Delsarte–Yudin bounds for 107 axes on ℝP³ with the Gaussian core exp(−20r²)

N = 107 undirected axes in ℝ⁴ act as classical particles. Two at an angle θ have the distance r = sin θ. (As unit quaternions they are orientations of a rigid body, and θ is half the rotation angle.) The energy E sums exp(−20r²) over all 5671 pairs, and E₀ is its minimum.

Bounds are rounded outwards (lower ones down, upper ones up). Gaps come from the printed bounds, and shares of the gap are rounded so that they add up.

With t = cos²θ, a pair has f(t) = exp(20t − 20). The zonal polynomials of ℝP³ are P₁ = (4t − 1)/3, P₂ = (16t² − 12t + 1)/5, P₃ = (64t³ − 80t² + 24t − 1)/7, P₄ = (256t⁴ − 448t³ + 240t² − 40t + 1)/9, P₅ = (1024t⁵ − 2304t⁴ + 1792t³ − 560t² + 60t − 1)/11, P₆ = (4096t⁶ − 11264t⁵ + 11520t⁴ − 5376t³ + 1120t² − 84t + 1)/13, … By the addition theorem, each structure factor S_k = 1 + (2/107) Σ_pairs P_k(t) is a sum of squares. For h = Σ c_k P_k,
E = 5724.5 c₀ − 53.5 h(1) + Σ_pairs (f − h) + 53.5 Σ_(k≥1) c_k S_k,
so E₀ ≥ 5724.5 c₀ − 53.5 h(1) if h ≤ f and c₁, c₂, … ≥ 0.

Where should h touch f? The uniform moments are ⟨t^j⟩ = 1/4, 1/8, 5/64, 7/128, 21/512, 33/1024, 429/16384, … If S₁ to S_m vanished, a particle's 106 partners would have Σ t^j = 107⟨t^j⟩ − 1 = 103/4, 99/8, 471/64, 621/128, 1735/512, 2507/1024, 29519/16384, … up to j = m. Rule m, the Gauss or Radau quadrature for these sums, puts w partners at each root t of a polynomial. As f's derivatives are nonnegative, its Hermite interpolant there is an h ≤ f. Each has c_k ≥ 0, and proves E₀ ≥ 53.5 Σ w f. The last column is the rule's own 1 + Σ w P_(m+1)(t), which no real configuration can make negative. All entries are calculated from the unrounded t and w.
m | polynomial | t (w) | f(t) | lower bound | S_(m+1)
1 | 424t − 103 | 0.243 (106) | 2.655×10⁻⁷ | 0.001 | −20
2 | t(206t − 99) | 0 (52.42), 0.481 (53.58) | 2.061×10⁻⁹, 3.079×10⁻⁵ | 0.08 | −13
3 | 1552t² − 1104t + 87 | 0.090 (75.51), 0.621 (30.49) | 1.253×10⁻⁸, 0.0005114 | 0.83 | −8.8
4 | t(464t² − 432t + 75) | 0 (34.24), 0.231 (52.19), 0.700 (19.57) | 2.061×10⁻⁹, 2.086×10⁻⁷, 0.002488 | 2.60 | −5.7
5 | 4608t³ − 5200t² + 1392t − 51 | 0.043 (54.65), 0.344 (36.98), 0.741 (14.38) | 4.910×10⁻⁹, 2.011×10⁻⁶, 0.005619 | 4.32 | −2.6
6 | t(816t³ − 1032t² + 350t − 27) | 0 (22.79), 0.109 (41.46), 0.401 (29.1), 0.754 (12.65) | 2.061×10⁻⁹, 1.836×10⁻⁸, 6.298×10⁻⁶, 0.007316 | 4.961 | 1.8
At m = 7, 5888t⁴ − 6272t³ + 1200t² + 160t − 13 has a root outside (0, 1). Rule 6 has S₈ = 6.8, S₉ = −4.8, S₁₀ = 1.9, S₁₁ = 0.79, S₁₂ = 1.2.

For an explicit h of degree 5, round the nodes to 0.05, 0.05, 0.35, 0.35, 0.75, 0.75 (doubled where h is tangent). Calculated unrounded and shown to 6 decimals (or to one digit where that would give 0), f's divided differences are
order 0: 6×10⁻⁹, 6×10⁻⁹, 0.000002, 0.000002, 0.006738, 0.006738
order 1: 1×10⁻⁷, 0.000008, 0.000045, 0.016839, 0.134759
order 2: 0.000025, 0.000126, 0.041985, 0.294799
order 3: 0.000337, 0.059799, 0.632036
order 4: 0.084947, 0.817481
order 5: 1.046478
h = 6×10⁻⁹ + (1×10⁻⁷)(t − 0.05) + 0.000025(t − 0.05)² + 0.000337(t − 0.05)²(t − 0.35) + 0.084947(t − 0.05)²(t − 0.35)² + 1.046478(t − 0.05)²(t − 0.35)²(t − 0.75)
= −0.000215 + 0.01013t − 0.15126t² + 0.764329t³ − 1.537094t⁴ + 1.046478t⁵
= 0.001986 + 0.016532 P₁ + 0.034101 P₂ + 0.039767 P₃ + 0.02874 P₄ + 0.011241 P₅.
Here f − h = (t − 0.05)²(t − 0.35)²(t − 0.75)² f⁽⁶⁾(ξ)/720 ≥ 0, h(1) = 0.13237 and E₀ ≥ 4.2.

Rule 6 violates S₉ ≥ 0. Linear programs go further, with h ≤ f proved in interval arithmetic.
degree | k > 6 held at S_k ≈ 0 | nearest shells t (w) with w ≥ 0.01, uncertified | lower bound | next S_k ≤ −0.002 (k ≤ 22) | seconds
9 | 9 | 0.148 (32.22), 0.416 (26.52), 0.756 (12.38) | 5.039 | S₁₀ = −3.3 | 0.05
10 | 9, 10 | 0.229 (21.17), 0.44 (21.64), 0.758 (12.07) | 5.119 | S₁₁ = −1.7 | 0.07
11 | 9, 10, 11 | 0.288 (19.09), 0.461 (17.09), 0.759 (11.88) | 5.157 | S₁₄ = −1.8 | 0.08
14 | 9, 10, 11, 14 | 0.297 (18.71), 0.464 (16.4), 0.759 (11.86) | 5.161 | S₁₇ = −1.5 | 0.07
22 | 9, 10, 11, 14, 17, 18 | 0.301 (18.42), 0.465 (16.17), 0.759 (11.86) | 5.161 | – | 0.1

The best of 1000 numerical descents has, numerically, 55 kinds of site, with t from 0 to 0.811. Its verified energy gives 5.161 ≤ E₀ ≤ 5.511. Relative to the upper bound, the gap is 100% at degree 1, 99% at 2, 85% at 3, 53% at 4, 22% at 5, 10% at 6, 8.6% at 9, 7.1% at 10, 6.4% at 11, 6.4% at 14 and 6.4% at 22.

Of the remaining gap of 0.350, Σ (f − h) supplies 63.7% (all shares are uncertified, and from unrounded values). Here the trial's pairs are assigned to the relaxed optimum's nearest shell in t:
r | partners, relaxed | partners, trial | share of gap
0.491 | 11.9 | 12.39 | 57.6%
0.732 | 16.2 | 15.61 | 5.5%
0.836 | 18.4 | 18.69 | 0.5%
0.936 | 20.7 | 16.43 | 0.1%
0.969 | 14.0 | 18.37 | under 0.1%
0.993 | 19.3 | 15.38 | under 0.1%
1.000 | 5.58 | 9.12 | under 0.1%
The S_k supply 36.3%, with 8.2% from those that the next table leaves out. Forbidding P_k at degree 22 adds the last column to the relative gap. A 0 means zero within the solvers' tolerance.
k | c_k | relaxed S_k | trial S_k | share of gap | loss
1 | 0.0214 | 0 | 0.00077 | 0.3% | 94%
2 | 0.0438 | 0 | 0.0023 | 1.6% | 93%
4 | 0.0435 | 0 | 0.0037 | 2.5% | 72%
5 | 0.0240 | 0 | 0.0081 | 3.0% | 44%
6 | 0.00729 | 0 | 0.074 | 8.3% | 10%
7 | 0 | 3.0 | 3.3 | 0% | 0
8 | 0 | 2.8 | 1.9 | 0% | 0
9 | 0.00157 | 0 | 0.30 | 7.3% | 3.0%
11 | 0.000589 | 0 | 0.57 | 5.1% | 0.67%

No slack term can exceed the gap, so a ground state has every r ≥ 0.18 (by interval bounds on the last f − h; the trial's least is 0.435) and S₁ ≤ 0.350/(53.5c₁) ≤ 0.31.